How low can the lattice energy of rigid-ion AlBr₃ be, over all crystal structures?

Ions are modelled as classical hard spheres with central point charges: Al³⁺ of radius 0.55 Å and Br⁻ of radius 1.95 Å. Two ions that don't overlap have the energy Z_i Z_j/r, with r in Å, so the unit is e²/(4πε₀ Å), about 14.4 eV. The radii only define a model, which needn't reproduce a real compound. Bound E₀, the infimum of the Ewald energy per formula unit over all periodic arrangements with the composition AlBr₃, at any density and with any cell.

Bounds are rounded outwards (lower ones down, upper ones up). Gaps and the bounds on M come from the printed energy bounds.

Onsager spreads each charge over its ion's surface. By Newton's theorem no pair energy changes, and the total with the self-energies Z²/(2R) is a nonnegative field energy. So E₀ ≥ −(9/0.55 + 3/1.95)/2 ≈ −(16.3636 + 1.5385)/2 ≥ −8.96. Shells of like sign may overlap, since that only lowers their repulsion. So the cations' shells can grow by δ if the anions' shrink by δ. The best δ solves 9/(0.55 + δ)² = 3/(1.95 − δ)², and δ = 1.03 gives E₀ ≥ −(9/1.58 + 3/0.92)/2 ≈ −(5.6962 + 3.2609)/2 ≥ −4.48.

The contact distances are Al–Al 1.1, Al–Br 2.5, Br–Br 3.9, and the radius ratio is 0.28. Each structure type (or its antitype) below has its free parameters tuned within a range and is shrunk until ions touch. Only the nearest shells are listed.
type | Br around Al | touching, to 0.5% | volume (Å³) | E, at most
ReO₃ | 6 at 2.76, 24 at 6.17 | Br–Br | 168 | −3.246
Y(OH)₃ (c/a = 0.75) | 3 at 2.85, 6 at 3.69 | Br–Br | 149 | −2.858
Na₃As (c/a = 1.6) | 2 at 3.18, 3 at 3.70 | Br–Br | 183 | −2.625
Li₃N (c/a = 0.9) | 2 at 3.04, 6 at 3.90 | Br–Br | 240 | −2.618
BiF₃ | 8 at 3.90, 6 at 4.50 | Br–Br | 183 | −2.456
AuCu₃ | 12 at 3.90, 24 at 6.76 | Br–Br | 168 | −2.452
The first is Pm-3m with a = 5.515, Al at (0, 0, 0), Br at (1/2, 0, 0).
The ReO₃ type lies 1.234 above the better smearing bound. No shells overlap in it, so all of that is field energy.

More generally, replace each pair energy by a smooth h_ij(r) that is no larger beyond contact. If the matrix of Fourier transforms ĥ_ij(k) is positive semidefinite, the sum of h over all pairs and self-pairs is a sum of squares over k, so E₀ ≥ −[h_AlAl(0) + 3h_BrBr(0)]/2. A semidefinite program takes h_ij as a Gaussian-smoothed pair energy plus a polynomial in r² times a Gaussian, and interval arithmetic verifies it. Its dual is the relaxed optimum, a set of neighbour shells (uncertified, and counted only above 0.02 neighbours) that no crystal need have. Gaps are relative to the best lattice energy found.
method | Br touching Al | h_AlAl(0), h_BrBr(0) | lower bound | gap | seconds (per Gaussian width)
ionic radii | – | 16.364, 0.513 | −8.96 | 176% | –
shifted radii | – | 5.696, 1.087 | −4.48 | 38% | –
degree 3 | 6.54 | 4.1500, 1.0184 | −3.603 | 11% | 0.1
degree 7 | 5.46 | 3.9467, 1.0277 | −3.515 | 8.3% | 0.3
degree 15 | 5.41 | 3.953, 1.020 | −3.507 | 8.0% | 0.5
degree 23 | 5.41 | 3.954, 1.019 | −3.506 | 8.0% | 0.95
So −3.506 ≤ E₀ ≤ −3.246.

nearest shells | relaxed optimum | ReO₃ type
Al around Al | 5.26 at 5.20, 10.8 at 6.57 | 6 at 5.52, 12 at 7.80
Br around Al | 5.41 at 2.50, 26.3 at 5.57 | 6 at 2.76, 24 at 6.17
Br around Br | 11.8 at 3.90, 16.7 at 6.10 | 8 at 3.90, 6 at 5.52
Without the hard cores between like charges, the bound falls to −4.028, and the optimum has Br–Br pairs at 2.45.

Write E = −3M/2.5, so that M is an effective Madelung constant at the contact distance. The ReO₃ type has M ≥ 2.705, and no arrangement of these ions has M > 2.922. Its unlike ions are held 2.7577 apart, and referred to that distance its unrounded energy gives the usual Madelung constant 2.9847.